Ground-state phase diagram of the Blume–Capel model on the bcc lattice

The infinite bcc lattice consists of the integer points (x, y, z) with all three coordinates even or all odd, with metric R² = x² + y² + z². Each site has a spin S = 0 or ±1, and H = Σ J SᵢSⱼ + Σ D Sᵢ², counting each pair once, with couplings labelled by symmetry class.

class | R² | example | pairs per site
1 | 3 | (0,0,0) to (1,1,1) | 4
3 | 8 | (0,0,0) to (2,2,0) | 6

Bound the ground-state energy per site, E₀, for all real J₁, J₃ and D.

With spatial averages Q = ⟨S²⟩ and C = ⟨SᵢSⱼ⟩, the energy per site is E = DQ + 4J₁C₁ + 6J₃C₃. An inequality that holds in every state of a small cluster can be averaged over all the cluster's symmetry images. That makes it a linear constraint on these moments in any configuration, periodic or not. Below, a, b, c, … are the values on a cluster's sites, in order, and brackets give the classes of their pairs.

On the pair a (0,0,0), b (2,2,0) [in class 3], the integer N = a−b has ⟨N⟩ = 0 and ⟨N²⟩ = 2Q − 2C₃, so N(N−1) ≥ 0 gives L₁ = Q − C₃ ≥ 0.
On the centred tetrahedron a (0,0,0), b (2,2,0), c (1,1,1), d (2,0,2), e (0,2,2), add these lines, whose means follow the arrows:
  2c² + a² + b² + d² + e² → 6Q
  −3(ac + bc + cd + ce) → −12C₁
  2(ab + ad + ae + bd + be + de) → 12C₃
Over 3⁵ states the least sum is 0, so L₂ = Q − 2C₁ + 2C₃ ≥ 0.
On the sites of L₂, add:
  a² + b² + d² + e² → 4Q
  −(ac + bc + cd + ce) → −4C₁
  2(ab + ad + ae + bd + be + de) → 12C₃
Over 3⁵ states the least sum is 0, so L₃ = Q − C₁ + 3C₃ ≥ 0.
On the sites of L₂, add:
  a² + b² + d² + e² → 4Q
  ac + bc + cd + ce → 4C₁
  2(ab + ad + ae + bd + be + de) → 12C₃
Over 3⁵ states the least sum is 0, so L₄ = Q + C₁ + 3C₃ ≥ 0.
On the sites of L₂, add:
  2c² + a² + b² + d² + e² → 6Q
  3(ac + bc + cd + ce) → 12C₁
  2(ab + ad + ae + bd + be + de) → 12C₃
Over 3⁵ states the least sum is 0, so L₅ = Q + 2C₁ + 2C₃ ≥ 0.
On the sites of L₂, add:
  −(ac + bc + cd + ce) → −4C₁
  ab + ad + ae + bd + be + de → 6C₃
Over 3⁵ states the least sum is −2, so L₆ = 1 − 2C₁ + 3C₃ ≥ 0.
On the sites of L₂, add:
  ac + bc + cd + ce → 4C₁
  ab + ad + ae + bd + be + de → 6C₃
Over 3⁵ states the least sum is −2, so L₇ = 1 + 2C₁ + 3C₃ ≥ 0.
On the sites of L₂, add:
  12c² + a² + b² + d² + e² → 16Q
  −7(ac + bc + cd + ce) → −28C₁
  2(ab + ad + ae + bd + be + de) → 12C₃
Over 3⁵ states the least sum is 0, so L₈ = 4Q − 7C₁ + 3C₃ ≥ 0.
On the sites of L₂, add:
  12c² + a² + b² + d² + e² → 16Q
  7(ac + bc + cd + ce) → 28C₁
  2(ab + ad + ae + bd + be + de) → 12C₃
Over 3⁵ states the least sum is 0, so L₉ = 4Q + 7C₁ + 3C₃ ≥ 0.
On the sites of L₂, add:
  6c² + a² + b² + d² + e² → 10Q
  −5(ac + bc + cd + ce) → −20C₁
  2(ab + ad + ae + bd + be + de) → 12C₃
Over 3⁵ states the least sum is 0, so L₁₀ = 5Q − 10C₁ + 6C₃ ≥ 0.
On the sites of L₂, add:
  6c² + a² + b² + d² + e² → 10Q
  5(ac + bc + cd + ce) → 20C₁
  2(ab + ad + ae + bd + be + de) → 12C₃
Over 3⁵ states the least sum is 0, so L₁₁ = 5Q + 10C₁ + 6C₃ ≥ 0.
On a cluster of 8 sites, optimized weights (not listed), checked on all 3⁸ states, give L₁₂ = 4 + 24Q − 55C₁ + 27C₃ ≥ 0.
On a cluster of 8 sites, optimized weights (not listed), checked on all 3⁸ states, give L₁₃ = 4 + 24Q + 55C₁ + 27C₃ ≥ 0.
On a (1,1,−1), b (0,0,0), c (2,0,0), d (0,2,0), e (1,−1,1), f (−1,1,1), g (1,1,1), k (0,0,2), l (2,2,2), add:
  8g² + 2(a² + b² + e² + f²) + c² + d² + k² + l² → 20Q
  −2(ac + ad + ce + df + ek + fk) − 4(ab + be + bf + cg + dg + gk) − 8gl → −44C₁
  4(ae + af + ef) + 2(cd + ck + cl + dk + dl + kl) → 24C₃
  2(bc + bd + bk) − 2(ag + eg + fg) → 0, in a further class 2, with R² = 4
  al + el + fl − (ak + cf + de) → 0, in a further class 4, with R² = 11
Over 3⁹ states the least sum is −2, so L₁₄ = 1 + 10Q − 22C₁ + 12C₃ ≥ 0.
On the sites of L₁₄, add:
  8g² + 2(a² + b² + e² + f²) + c² + d² + k² + l² → 20Q
  8gl + 4(ab + be + bf + cg + dg + gk) + 2(ac + ad + ce + df + ek + fk) → 44C₁
  4(ae + af + ef) + 2(cd + ck + cl + dk + dl + kl) → 24C₃
  2(bc + bd + bk) − 2(ag + eg + fg) → 0, in class 2
  ak + cf + de − (al + el + fl) → 0, in class 4
Over 3⁹ states the least sum is −2, so L₁₅ = 1 + 10Q + 22C₁ + 12C₃ ≥ 0.
On a (−1,−1,−1), b (1,1,−1), c (0,0,0), d (2,0,0), e (0,2,0), f (1,−1,1), g (−1,1,1), k (1,1,1), l (0,0,2), m (2,2,2), add:
  6(c² + k²) + 2(b² + d² + e² + f² + g² + l²) → 24Q
  −4(bc + bd + be + cf + cg + df + dk + eg + ek + fl + gl + kl) − 6(ac + km) → −60C₁
  4(bf + bg + de + dl + el + fg) + ab + af + ag + dm + em + lm → 30C₃
  ad + ae + al + bm + fm + gm − 2(bl + dg + ef) → 0, in class 4
Over 3¹⁰ states the least sum is −6, so L₁₆ = 1 + 4Q − 10C₁ + 5C₃ ≥ 0.
On the sites of L₁₆, add:
  6(c² + k²) + 2(b² + d² + e² + f² + g² + l²) → 24Q
  6(ac + km) + 4(bc + bd + be + cf + cg + df + dk + eg + ek + fl + gl + kl) → 60C₁
  4(bf + bg + de + dl + el + fg) + ab + af + ag + dm + em + lm → 30C₃
  2(bl + dg + ef) − (ad + ae + al + bm + fm + gm) → 0, in class 4
Over 3¹⁰ states the least sum is −6, so L₁₇ = 1 + 4Q + 10C₁ + 5C₃ ≥ 0.

These, with the obvious 1 − Q ≥ 0, enclose a polytope with 12 vertices. As E is linear, its least value at a vertex bounds E₀ from below.

vertex | k with Lₖ = 0 | Q | C₁ | C₃ | E
I | 1, 8, 12, 16 | 1 | 1 | 1 | 4J₁ + 6J₃ + D
II | 1, 2, 3, 4, 5, 8, 9, 10, 11 | 0 | 0 | 0 | 0
III | 3, 4, 6, 7 | 1 | 0 | −1/3 | D − 2J₃
IV | 1, 9, 13, 17 | 1 | −1 | 1 | 6J₃ + D − 4J₁
V | 2, 6, 10, 14, 16 | 1 | 1/2 | 0 | 2J₁ + D
VI | 5, 7, 11, 15, 17 | 1 | −1/2 | 0 | D − 2J₁
VII | 4, 5, 7 | 4/5 | −1/5 | −1/5 | (4D − 4J₁ − 6J₃)/5
VIII | 8, 10, 12, 14 | 2/3 | 1/2 | 5/18 | (6J₁ + 5J₃ + 2D)/3
IX | 9, 11, 13, 15 | 2/3 | −1/2 | 5/18 | (5J₃ + 2D − 6J₁)/3
X | 2, 3, 6 | 4/5 | 1/5 | −1/5 | (4J₁ − 6J₃ + 4D)/5
XI | 12, 14, 16 | 21/26 | 7/13 | 3/13 | (56J₁ + 36J₃ + 21D)/26
XII | 13, 15, 17 | 21/26 | −7/13 | 3/13 | (36J₃ + 21D − 56J₁)/26

Periodic structures realize these:
I: S = −1 everywhere.
II: S = 0 everywhere.
III: S = −1 where x − z ≡ 0 mod 4; otherwise S = +1 (2-site cell).
IV: S = −1 where x ≡ 0 mod 2; otherwise S = +1 (2-site cell).
V: S = −1 where x − z ≡ 0, 2 mod 8; otherwise S = +1 (4-site cell).
VI: S = −1 where 3x − z ≡ 0, 2 mod 8; otherwise S = +1 (4-site cell).
VII: S = 0 where 2x + z ≡ 0 mod 5; S = −1 for 1, 4; otherwise S = +1 (5-site cell).
VIII: S = −1 where x − z ≡ 0, 2 mod 12; S = +1 for 6, 8; otherwise S = 0 (6-site cell).
IX: S = −1 where 5x − z ≡ 0, 2 mod 12; S = +1 for 6, 8; otherwise S = 0 (6-site cell).
X: S = 0 where 2x − z ≡ 0, 5 mod 10; S = −1 for 1, 2, 8, 9; otherwise S = +1 (10-site cell).

No structure was found for XI or XII, so the bounds do not meet everywhere. At D = 456, J₁ = 261, J₃ = 88, for example, XII and IX give −72 ≤ E₀ ≤ −214/3, a gap of 0.032% of the range of the realized vertices' energies, −214/3 to 2028. A realized vertex is a ground state wherever no adjacent vertex (in brackets) is lower, for example:
IV: J₁ ≥ 0 (I), 4J₁ ≥ 6J₃ + D (II), J₁ ≥ 3J₃ (VI), 6J₁ ≥ 13J₃ + D (IX), 48J₁ ≥ 120J₃ + 5D (XII).
V: J₁ + 3J₃ ≥ 0 (I), 2J₁ + D ≤ 0 (II), J₁ + J₃ ≤ 0 (III), 5J₃ ≥ D (VIII), 6J₁ + 6J₃ + D ≤ 0 (X), 4J₁ + 36J₃ ≥ 5D (XI).
VI: 2J₁ ≥ D (II), J₁ ≥ J₃ (III), 3J₃ ≥ J₁ (IV), 6J₁ ≥ 6J₃ + D (VII), 5J₃ ≥ D (IX), 36J₃ ≥ 4J₁ + 5D (XII).
VII: 2J₁ + 3J₃ ≥ 2D (II), 4J₁ + D ≥ 4J₃ (III), 6J₃ + D ≥ 6J₁ (VI).
VIII: 6J₁ + 13J₃ + D ≥ 0 (I), 6J₁ + 5J₃ + 2D ≤ 0 (II), D ≥ 5J₃ (V), 12J₁ + 11D ≥ 22J₃ (XI).
IX: 6J₁ ≥ 5J₃ + 2D (II), 13J₃ + D ≥ 6J₁ (IV), D ≥ 5J₃ (VI), 11D ≥ 12J₁ + 22J₃ (XII).
X: 3J₃ ≥ 2J₁ + 2D (II), D ≥ 4J₁ + 4J₃ (III), 6J₁ + 6J₃ + D ≥ 0 (V).

The last table starts from the box in which each moment has its own range, and admits the Lₖ by cluster size. It counts the region's vertices and those that a structure realizes. The searches whose results were kept took 2 s.

inequalities | vertices | realized | relative volume
none | 8 | 2 | 6.94
up to 2 sites | 8 | 2 | 5.21
up to 5 sites | 10 | 8 | 1.01
up to 8 sites | 12 | 10 | 1.0010
up to 9 sites | 12 | 10 | 1.0008
up to 10 sites | 12 | 10 | 1.000